Classical spins with Dzyaloshinskii–Moriya and Kitaev terms on the NbO net, with J₁, D₁ and K₂

The infinite NbO net consists of the integer points (x, y, z) with one or two odd coordinates, with metric R² = x² + y² + z². Each site has a classical unit vector S in three dimensions, and each pair of class 1 has the energy J₁ S·S′ + D₁ n·(S×S′) and each pair of class 2 has the energy K₂ S_γS′_γ. For the separation (x, y, z) from S to S′, n is the shortest integer vector along it, and γ is the axis on which n vanishes.

class | R² | example | pairs per site
1 | 1 | (1,0,0) to (1,1,0) | 2
2 | 2 | (1,0,0) to (0,1,0) | 4

Bound the ground-state energy per site, E₀, for (J₁, D₁, K₂) = (5, 2, 1), (−5, −1, 3), (3, −3, 2) and (−2, −1, 1).

Decimal bounds are rounded outwards (lower ones down, upper ones up). Gaps come from the printed bounds.

The Luttinger–Tisza method relaxes |S| = 1 on every site to ⟨|S|²⟩ = 1 on average. The energy is then a quadratic form in Fourier modes, so E₀ ≥ min λ(k), where λ is the lowest eigenvalue of Λ = ½ Σ M e^(ik·r), summed over the separations r from one sublattice to another, with M the matrix of a bond S·MS′. Here k·r = ux + vy + wz, and the sublattices are those of (0,0,1), (0,1,0) and (1,0,0). The nonzero upper entries are
Λ(1x,2x) = J₁ cos u + 2K₂ cos v cos w
Λ(1x,3x) = Λ(1z,3z) = J₁ cos v
Λ(1x,3z) = −D₁ i sin v
Λ(1y,2y) = Λ(1z,2z) = J₁ cos u
Λ(1y,2z) = D₁ i sin u
Λ(1y,3y) = J₁ cos v + 2K₂ cos u cos w
Λ(1z,2y) = −D₁ i sin u
Λ(1z,3x) = D₁ i sin v
Λ(2x,3x) = Λ(2y,3y) = J₁ cos w
Λ(2x,3y) = D₁ i sin w
Λ(2y,3x) = −D₁ i sin w
Λ(2z,3z) = J₁ cos w + 2K₂ cos u cos v

Symmetric points of the zone, with some exact eigenvalues, are:
k₁ = (0°, 0°, 0°): −J₁ − 2K₂ (×3), and six more
k₂ = (180°, 0°, 0°): J₁ − 2K₂ (×3), and six more
k₃ = (90°, 90°, 0°): −J₁, J₁, and seven more
k₄ = (90°, 90°, 90°): −D₁ (×3), 0, D₁ (×3), and two more

For (5, 2, 1), the largest singular value of M is √29 in class 1 and 1 in class 2, so term by term E₀ ≥ −2·√29 − 4·1 ≥ −14.78.
In floating point, λ = −7, −8.7284, −5.7446, −3.4641 at the symmetric points. The least found is −9.1268, at k = (148.3°, 0°, 0°). A grid of N steps along each reciprocal period misses at most B(2π/N)²/8, where B sums bounds on Λ's second derivatives in those phases. With B = 21/2, the grids N = 8, 64, 8192 (refined only where needed, in interval arithmetic) have the least λ = −9.1155, −9.1263, −9.12676, and so prove E₀ ≥ −9.93, −9.139, −9.1268, in 10 s. The eigenvector there would need |S|² = (1.0545, 1.0545, 0.8910) on the sublattices.
Coplanar spins at azimuth k·r + φ on the site at r (one φ for each sublattice), with k = (180°, 0°, 33.7°), φ = (0°, 0°, 180°), all at polar angle 90° (as whenever none is given), turning right-handedly about (0,0,1) and averaged over a common phase, have energies per site, coupling by coupling, of (−9.4398, −0.7398, 1.1093) and E ≤ −9.0703. So −9.1268 ≤ E₀ ≤ −9.0703. Relative to the size of the upper bound, the gaps were 63% (terms) and 0.62% (Luttinger–Tisza).

For (−5, −1, 3), the largest singular value of M is √26 in class 1 and 3 in class 2, so term by term E₀ ≥ −2·√26 − 4·3 ≥ −22.20.
Here λ = −6.5887, −11, −5.1962, −1.7321 at the symmetric points. The least found is −11.0221, at k = (177.1°, 2.9°, 2.9°). With B = 27/2, the grids N = 8, 64, 8192 have the least λ = −11, −11.0209, −11.02209, and so prove E₀ ≥ −12.1, −11.038, −11.0221, in 8 s. The eigenvector there is elliptical, with axis ratio 0.58 on the first sublattice.
Coplanar spins with periods (2,0,0), (0,2,0), (0,0,2), pointing along [0,1,1] at (1,0,0); [−1,0,−1] at (0,1,0); [1,−1,0] at (0,0,1); [−1,1,0] at (1,1,0); [1,0,1] at (1,0,1); [0,−1,−1] at (0,1,1), have energies (−5, 0, −6) and E = −11. So −11.0221 ≤ E₀ ≤ −11. The gaps were 102% (terms) and 0.20% (Luttinger–Tisza).

For (3, −3, 2), the largest singular value of M is √18 in class 1 and 2 in class 2, so term by term E₀ ≥ −2·√18 − 4·2 ≥ −16.49.
Here λ = −7, −3.7720, −5.1962, −5.1962 at the symmetric points. The least found is −7.3157, at k = (14°, 14°, 14°). With B = 21/2, the grids N = 8, 64, 8192 have the least λ = −7.2770, −7.3144, −7.3157, and so prove E₀ ≥ −8.09, −7.328, −7.3158, in 10 s. The eigenvector there is elliptical, with axis ratio 0.54 on the first sublattice.
Coplanar spins with periods (1,1,1), (1,−1,1), (−1,1,1), pointing along [0,1,1] at (1,0,0); [−1,0,−1] at (0,1,0); [1,−1,0] at (0,0,1), have energies (−3, 0, −4) and E = −7. So −7.3158 ≤ E₀ ≤ −7. The gaps were 136% (terms) and 4.5% (Luttinger–Tisza).

For (−2, −1, 1), the largest singular value of M is √5 in class 1 and 1 in class 2, so term by term E₀ ≥ −2·√5 − 4·1 ≥ −8.48.
Here λ = −2.8284, −4, −2.4495, −1.7321 at the symmetric points. The least found is −4.0635, at k = (165.5°, 0°, 0°). With B = 21/4, the grids N = 8, 64, 256 have the least λ = −4, −4.06345, −4.06345, and so prove E₀ ≥ −4.41, −4.0698, −4.0639, in 4 s. The eigenvector there would need |S|² in about the ratio 0.53 : 0.53 : 1 on the sublattices.
Coplanar spins with periods (2,0,0), (0,2,0), (0,0,2), pointing along [0,1,−1] at (1,0,0); [−1,0,1] at (0,1,0); [1,−1,0] at (0,0,1); [−1,1,0] at (1,1,0); [1,0,−1] at (1,0,1); [0,−1,1] at (0,1,1), have energies (−2, 0, −2) and E = −4. So −4.0639 ≤ E₀ ≤ −4. The gaps were 112% (terms) and 1.6% (Luttinger–Tisza).